Casimir inequalities for a spin-1 Heisenberg strip with three sites, two triangles and two pentagons per cell

Each cell n ∈ ℤ has spins aₙ, bₙ and cₙ of length 1 (ħ = 1), and

H = Σₙ [3 (aₙ·bₙ + aₙ·aₙ₊₁ + bₙ·cₙ) + 2 (aₙ·bₙ₊₁ + bₙ·aₙ₊₁ + cₙ·cₙ₊₁)].

Bound the ground-state energy per cell, e, in exact rationals by adding angular momenta.

Bounds and percentage ranges are rounded outwards (lower ends down, upper ends up), but a fraction's decimal after ≈ is rounded to the nearest. The gap and percentages come from the printed bounds.

Averaged over n, let x = ⟨aₙ·bₙ⟩, y = ⟨aₙ·aₙ₊₁⟩, z = ⟨aₙ·bₙ₊₁ + bₙ·aₙ₊₁⟩/2, u = ⟨bₙ·cₙ⟩ and v = ⟨cₙ·cₙ₊₁⟩, so that e = 3x + 3y + 4z + 3u + 2v. A block here is two groups of spins, with one coupling inside each and one between them. The pairs in a group of total length A add up to [A(A + 1) − Σs(s + 1)]/2, and groups of lengths A ≥ B have a scalar product in [−B(A + 1), AB]. A block's lowest level, averaged over its images under the lattice's symmetries, is a linear inequality on the means, and a linear program combines these.

Single bonds give x ≥ −2, y ≥ −2, z ≥ −2, u ≥ −2 and v ≥ −2, so e ≥ −6 − 6 − 8 − 6 − 4 = −30.

Blocks of three spins:
- (a₁ + b₁ + a₂)² ≥ 0 puts its three pairs' sum at or above (0 − 3×2)/2, so x + y + z ≥ −3 (the last optimum had −6).
- With b₁ + a₂ of length 0, 1 or 2, a₁·(b₁ + a₂) + 2 b₁·a₂ is at least 0 − 4 = −4, −2 − 2 = −4 or −3 + 2 = −1, so x + y + 2z ≥ −4 (was −8).
- c₂·(c₁ + b₂) ≥ −1×(2 + 1), so u + v ≥ −3 (was −4).
Then e = 2(x + y + z) + (x + y + 2z) + u + 2(u + v) ≥ −6 − 4 − 2 − 6 = −18. An optimal point is x = −1, y = −1, z = −1, u = −2, v = −1.

Blocks of up to four spins:
- With a₁ + a₂ of length 0, 1 or 2, 2 (a₁ + a₂)·(b₁ + b₂) + 3 a₁·a₂ is at least 0 − 6 = −6, −6 − 3 = −9 or −12 + 3 = −9, so 4x + 3y + 4z ≥ −9 (was −11).
- With a₂ + b₂ of length 0, 1 or 2, 2 (a₁ + a₃)·(a₂ + b₂) + 3 a₂·b₂ is at least 0 − 6 = −6, −6 − 3 = −9 or −12 + 3 = −9, so 3x + 4y + 4z ≥ −9 (was −11).
- b₁·(c₁ + a₂) ≥ −1×(2 + 1), so z + u ≥ −3.
Then e = (3/7)(4x + 3y + 4z) + (3/7)(3x + 4y + 4z) + (4/7)(z + u) + (3/7)u + 2(u + v) ≥ −27/7 − 27/7 − 12/7 − 6/7 − 6 = −114/7 ≈ −16.2857. An optimal point is x = −5/7, y = −5/7, z = −1, u = −2, v = −1. Such blocks of five or six gain nothing in x, y, z, u and v alone.

Bring in the uncoupled p = ⟨aₙ·cₙ₊₁ + cₙ·aₙ₊₁⟩/2 and q = ⟨aₙ·cₙ⟩, which must cancel in the end:
- With a₁ + c₁ + a₂ of length 0, 1, 2 or 3, 2 b₁·(a₁ + c₁ + a₂) + a₁·c₁ + a₁·a₂ + c₁·a₂ is at least 0 − 3 = −3, −4 − 2 = −6, −6 + 0 = −6 or −8 + 3 = −5, so 2x + y + 2z + 2u + p + q ≥ −6.
- With a₂ + b₂ of length 0, 1 or 2, (a₂ + b₂)·(a₁ + c₂ + a₃) + 2 a₂·b₂ is at least 0 − 4 = −4, −4 − 2 = −6 or −8 + 2 = −6, so 2x + 2y + 2z + u + q ≥ −6.
- With a₁ + a₂ and c₁ + c₂ of lengths (0, 0), (0, 1), (0, 2), (1, 0), (1, 1), (1, 2), (2, 0), (2, 1) or (2, 2), −3 (a₁ + a₂)·(c₁ + c₂) + a₁·a₂ + 3 c₁·c₂ is at least −8, −5, 1, −7, −7, −4, −5, −8 or −8, so y + 3v − 6p − 6q ≥ −8.
- With c₁ + a₂ of length 0, 1 or 2, 2 b₁·(c₁ + a₂) + c₁·a₂ is at least 0 − 2 = −2, −4 − 1 = −5 or −6 + 1 = −5, so 2z + 2u + p ≥ −5.
- With b₂ + c₂ of length 0, 1 or 2, (a₁ + a₃)·(b₂ + c₂) + 3 b₂·c₂ is at least 0 − 6 = −6, −3 − 3 = −6 or −6 + 3 = −3, so 2z + 3u + 2p ≥ −6.
- c₂·(c₁ + b₂ + c₃) ≥ −1×(3 + 1), so u + 2v ≥ −4.
Then e = (9/25)(3x + 4y + 4z) + (13/25)(2x + y + 2z + 2u + p + q) + (11/25)(2x + 2y + 2z + u + q) + (4/25)(y + 3v − 6p − 6q) + (1/5)(2z + 2u + p) + (3/25)(2z + 3u + 2p) + (19/25)(u + 2v) ≥ −81/25 − 78/25 − 66/25 − 32/25 − 1 − 18/25 − 76/25 = −376/25 = −15.04. An optimal point is x = −1/75, y = −1, z = −31/25, u = −38/25, v = −31/25, p = 13/25, q = 2/75.

Bring in the uncoupled r = ⟨aₙ·aₙ₊₂⟩, which must cancel in the end:
- With a₁ + a₂ + c₂ + a₃ of length 0, 1, 2, 3 or 4, 3 b₂·(a₁ + a₂ + c₂ + a₃) + a₁·a₂ + a₁·c₂ + a₁·a₃ + a₂·c₂ + a₂·a₃ + c₂·a₃ is at least −4, −9, −10, −10 or −9, so 3x + 2y + 6z + 3u + 2p + q + r ≥ −10.
- Of the 12 choices of length for a₁ + c₂ + a₃ and a₂ + b₂, 3 (a₂ + b₂)·(a₁ + c₂ + a₃) + a₁·c₂ + a₁·a₃ + c₂·a₃ + 6 a₂·b₂ is least at (0, 0), (2, 1), (3, 1) and (3, 2), the first giving 0 − 3 − 12 = −15, so 6x + 6y + 6z + 3u + 2p + 3q + r ≥ −15.
- With b₁ + c₁ of length 0, 1 or 2, a₁·(b₁ + c₁) + 2 b₁·c₁ is at least 0 − 4 = −4, −2 − 2 = −4 or −3 + 2 = −1, so x + 2u + q ≥ −4.
- With a₁ + a₂ and c₁ + c₂ of lengths (0, 0), (0, 1), (0, 2), (1, 0), (1, 1), (1, 2), (2, 0), (2, 1) or (2, 2), −3 (a₁ + a₂)·(c₁ + c₂) + 3 a₁·a₂ + c₁·c₂ is at least −8, −7, −5, −5, −7, −8, 1, −4 or −8, so 3y + v − 6p − 6q ≥ −8.
- a₁·a₃ ≤ 1×1, so r ≤ 1.
Then e = (5/73)(2x + y + 2z + 2u + p + q) + (26/73)(3x + 2y + 6z + 3u + 2p + q + r) + (21/73)(6x + 6y + 6z + 3u + 2p + 3q + r) + (5/73)(x + 2u + q) + (27/292)(y + 3v − 6p − 6q) + (39/292)(3y + v − 6p − 6q) + (58/73)(u + 2v) − (47/73)r ≥ −30/73 − 260/73 − 315/73 − 20/73 − 54/73 − 78/73 − 232/73 − 47/73 = −1036/73 ≈ −14.1918. An optimal point is x = −25/73, y = −77/73, z = −81/146, u = −138/73, v = −77/73, p = 37/73, q = 9/73, r = 1.

All two-group blocks of up to six among nine consecutive spins (ordered a₁, b₁, c₁, a₂, …), with 18 unknowns, give e ≥ −13.7452 from 16 inequalities, a separate certificate that is not printed. The uncoupled p, q and r were picked with hindsight, by trying subsets of the means in this program's certificate.

From above, take products of blocks in which two groups at full length are coupled to their least total spin. The projection theorem gives the moments, and a bond between blocks has their product. Periods of 1, 2 and 3 cells were searched.
- Single spins, repeated every two cells: point a₁, b₁, c₂ up and c₁, a₂, b₂ down. Then x = 1, y = −1, z = −1, u = −1 and v = −1, so e ≤ −9.
- Pairs: nothing lower was found.
- Up to four spins, repeated every two cells: couple a₁ + c₁ (spin 2) with b₁ to total spin 1, pointing up, so that, for example, ⟨a₁·b₁⟩ = −3/2, ⟨aᶻ₁⟩ = 3/4 and ⟨bᶻ₁⟩ = −1/2; likewise a₂ + c₂ with b₂, pointing down. Then x = −3/2, y = −9/16, z = 3/8, u = −3/2 and v = −9/16, so e ≤ −165/16 = −10.3125.

Numerically, weighted clusters of 8 spins certify e ≥ −13.275 (0.2 s for the best cluster tried), and a matrix-product state of bond dimension 32 certifies e ≤ −12.054 (2 s). The gap between the rational bounds −13.7452 (from all two-group blocks) and −165/16 is 3.43, about 28% of |e| ≈ 12.054. By the numerical bounds, the rational lower bound's own error is 13 to 50% of that gap.

The matrix-product state has x = 0.6853, y = −1.1507, z = −1.0561, u = −1.4995, v = −0.9675, p = 0.7734, q = −0.6310 and r = 0.8292 (uncertified). Its excess over −1036/73, which includes its own error, is the sum of each inequality's slack times its multiplier:

inequality | slack | multiplier | product
2x + y + 2z + 2u + p + q ≥ −6 | 1.2511 | 5/73 | 0.0857
3x + 2y + 6z + 3u + 2p + q + r ≥ −10 | 0.6644 | 26/73 | 0.2366
6x + 6y + 6z + 3u + 2p + 3q + r ≥ −15 | 1.8555 | 21/73 | 0.5338
x + 2u + q ≥ −4 | 1.0553 | 5/73 | 0.0723
y + 3v − 6p − 6q ≥ −8 | 3.0924 | 27/292 | 0.2859
3y + v − 6p − 6q ≥ −8 | 2.7260 | 39/292 | 0.3641
u + 2v ≥ −4 | 0.5655 | 58/73 | 0.4493
r ≤ 1 | 0.1708 | 47/73 | 0.1100

These products, from the rounded means, add up to 2.1377.

With coupling J on the z and v bonds, e = 3x + 3y + 2Jz + 3u + Jv. Keep to coupled pairs. Other blocks then matter too, and give y ≥ −3/2, x + u ≥ −3, 2x + 3y + 2z ≥ −6, 2z + u ≥ −4, z ≥ −3/2 and v ≥ −3/2.

J | optimal x, y, z, u, v | e ≥
0 to 1 | −1, −3/2, 1/4, −2, −1 | −27/2 − (1/2)J
1 to 12/7 | −1, −1, −1/2, −2, −1 | −12 − 2J
12/7 to 22/7 | −5/7, −5/7, −1, −2, −1 | −72/7 − 3J
22/7 to 12 | −3/7, −3/7, −3/2, −1, −3/2 | −39/7 − (9/2)J